Bound states of a network with six attractive vertices and one lead

The wires are AB, AD, BC, BE of length 1; CF, EF of length 2. A half-infinite lead starts at D. A continuous ψ has the energy ∫ψ′² + Σαψ(vertex)², with α = −2 at B, E and F; α = −1 at A, C and D. Count the levels λ = −κ² below the continuum, and bound them.

Bounds on λ and κ are rounded outwards (lower ones down, upper ones up), and for the supersolution κ coth κℓ is rounded down and κ/sinh κℓ up. Percentages and factors come from the printed bounds, and are rounded up.

For given vertex values, named after the vertices, the least energy is approached with ψ linear on the wires and nearly constant on the leads:

A² + B² + C²/2 − E²/2 − F² − 2AB − 2AD − 2BC − 2BE − CF − EF
= (A − B − D)² − (D + B)² + (B − C − E)² − (1/2)(C + 2E + F)² + (1/2)(E + F)² − F².

With three negative squares, there are exactly three negative levels.

Cutting every wire at its midpoint lowers all levels, and forcing ψ = 0 at a vertex's neighbours raises the lowest. Either way, each attractive vertex is left at the centre of a star, whose κ solves one equation.

vertex | cut star | pinned star
A | κ[2 tanh(κ/2)] = 1, κ ≤ 1.044 | unbound: Σ1/ℓ = 2 ≥ 1
B | κ[3 tanh(κ/2)] = 2, κ ≤ 1.223 | unbound: Σ1/ℓ = 3 ≥ 2
C | κ[tanh(κ/2) + tanh(κ)] = 1, κ ≤ 0.888 | unbound: Σ1/ℓ = 3/2 ≥ 1
D | κ[1 + tanh(κ/2)] = 1, κ ≤ 0.739 | unbound: Σ1/ℓ = 1 ≥ 1
E | κ[tanh(κ/2) + tanh(κ)] = 2, κ ≤ 1.362 | κ[coth(κ) + coth(2κ)] = 2, κ ≥ 0.742
F | κ[2 tanh(κ)] = 2, κ ≤ 1.2 | κ[2 coth(2κ)] = 2, κ ≥ 0.957

So −1.86 ≤ λ₁ ≤ −0.915.

For given vertex values, the least energy plus κ²∫ψ² is a quadratic form. Its matrix Q has the diagonal α + κ×(leads) + Σκ coth κℓ and the off-diagonals −κ/sinh κℓ. At κ = 1.2, (κ coth κℓ, κ/sinh κℓ) is (1.439, 0.795) for ℓ = 1; (1.219, 0.220) for ℓ = 2. Rounded down and applied to (8, 14, 9, 4, 23, 17), Q gives

A: 1.878×8 − 0.795×(14 + 4) = 0.714
B: 2.317×14 − 0.795×(8 + 9 + 23) = 0.638
C: 1.658×9 − 0.795×14 − 0.220×17 = 0.052
D: 1.639×4 − 0.795×8 = 0.196
E: 0.658×23 − 0.795×14 − 0.220×17 = 0.264
F: 0.438×17 − 0.220×(9 + 23) = 0.406

Such a positive vector with no negative row (a supersolution) makes Q positive semidefinite, so λ₁ ≥ −1.44. In general Q has one negative pivot for each level below −κ². Take the pivots from A to F.

At κ = 1.189 they are 1.86, 1.95, 1.32, 1.20, 0.210, 0.0049, and at 1.188 the negative one is F's −0.0041, so −1.4138 ≤ λ₁ ≤ −1.4113.
At κ = 0.888 they are 1.50, 1.23, 0.563, 0.166, −4.77, 0.0012, and at 0.887 the negative ones are E's −5.0 and F's −0.0013, so −0.7886 ≤ λ₂ ≤ −0.7867.
At κ = 0.586 they are 1.22, 0.606, −0.651, 1.08, −0.232, 0.00070, and at 0.585 the negative ones are C's −0.66, E's −0.24 and F's −0.010, so −0.3434 ≤ λ₃ ≤ −0.3422.

Against those upper bounds, κ² of the deepest cut stars overstates the binding energies by at most 32%, 91% and a factor of 4.3, and the supersolution, with κ set just above the numerical ground state's, overstates the first by at most 2.1%.

With R the inverse of the zero-energy form's matrix, changing one α by −1/Rᵥᵥ makes that form singular, and a level passes through zero.

vertex | α | Rᵥᵥ | the count becomes
A | −1 | 0 | 3 for every α
B | −2 | 1 | 4 for α < −3
C | −1 | 5 | 4 for α < −6/5
D | −1 | 0 | 3 for every α
E | −2 | 1 | 4 for α < −3
F | −2 | −1 | 2 for α ≥ −1